Which solvable potential comes closest to an algebraically screened charge?

In the continuum in three dimensions, H = −½∇² + V(r) in atomic units, with V(r) = −1/(r(1 + 0.1r)³). With n radial nodes, bound the levels (n = 0, ℓ = 0) and (n = 1, ℓ = 0) by pointwise comparison with solvable potentials. Errors, in brackets, are relative to the binding energy.

Bounds are rounded outwards (lower ones down, upper ones up). Errors and the gap come from the printed numbers.

Let U be V plus the centrifugal term. If U − W ≥ c everywhere, min–max puts each level above c plus W's level, and U − W ≤ c puts it below. Each c is proved in interval arithmetic, for rounded parameters. Only some of the forms tried are listed. On each side the last is the best, leaving aside any that barely improves on a simpler one. Errors are measured from the middle of the node count's interval.

For n = 0, ℓ = 0, U = −1/(r(1 + 0.1r)³), and a validated node count gives −0.26979 < E < −0.26978.
- The Kratzer form, W = ½[s(s − 1)/r² − b/r], has the level ½[−b²/(2n + 2s)²]. With s = 0.88 and b = 1.52: W = −0.0528/r² − 0.76/r and U − W ≥ 0, tightest at r ≈ 0.46 and ∞. Adding ½[−(1.52/1.76)²] ≈ −0.3729 gives E ≥ −0.373 (38%).
- The Eckart form, W = ½[s(s − 1)α²/sinh²(αr) − bα coth(αr)], has the level ½[−b²/(2n + 2s)² − α²(n + s)²] if b > 2α(n + s)². With α = 0.33, s = 1 and b = 2: W = −0.33 coth(0.33r) and U − W ≥ 0.28121, tightest at r ≈ 1.9. Adding ½[−(2/2)² − 0.33²] ≈ −0.55445 gives E ≥ −0.2733 (1.3%).
- Coulomb, with s = 1 and b = 1.9: W = −0.95/r and U − W ≤ 0.199, tightest at r ≈ 1.1. Adding ½[−(1.9/2)²] ≈ −0.4513 gives E ≤ −0.252 (6.6%).
- Eckart, with α = 0.25, s = 1 and b = 1.95: W = −0.24375 coth(0.25r) and U − W ≤ 0.24394, tightest at r ≈ 1.0 and ∞. Adding ½[−(1.95/2)² − 0.25²] ≈ −0.50656 gives E ≤ −0.2626 (2.7%).
- From above, the search found no gain from moving s away from 1 in the Coulomb form.
The gap is 4.0%. This is how far the two best curves lie from U:
r | 0.3 | 0.7 | 1.4 | 2.6 | 4.2
probability inside r | 2% | 15% | 49% | 86% | 98%
Eckart, below | 0.0125 | 0.0065 | 0.0011 | 0.0012 | 0.0097
Eckart, above | 0.0383 | 0.0030 | 0.0014 | 0.0098 | 0.0153

For n = 1, ℓ = 0, U = −1/(r(1 + 0.1r)³), and a validated node count gives −0.005948 < E < −0.005947.
- Eckart, with α = 0.2, s = 0.97 and b = 1.85: W = −0.000582/sinh²(0.2r) − 0.185 coth(0.2r) and U − W ≥ 0.179256, tightest at r ≈ 8.8. Adding ½[−(1.85/3.94)² − 0.394²] ≈ −0.187853 gives E ≥ −0.00860 (45%).
- Eckart, with α = 0.17, s = 1 and b = 1.55: W = −0.13175 coth(0.17r) and U − W ≤ 0.13175, tightest at r ≈ 4.3 and ∞. Adding ½[−(1.55/4)² − 0.34²] ≈ −0.132878 gives E ≤ −0.00112 (81%).

By these comparisons, the step from (n = 0, ℓ = 0) up to (n = 1, ℓ = 0) is between 0.254 and 0.273.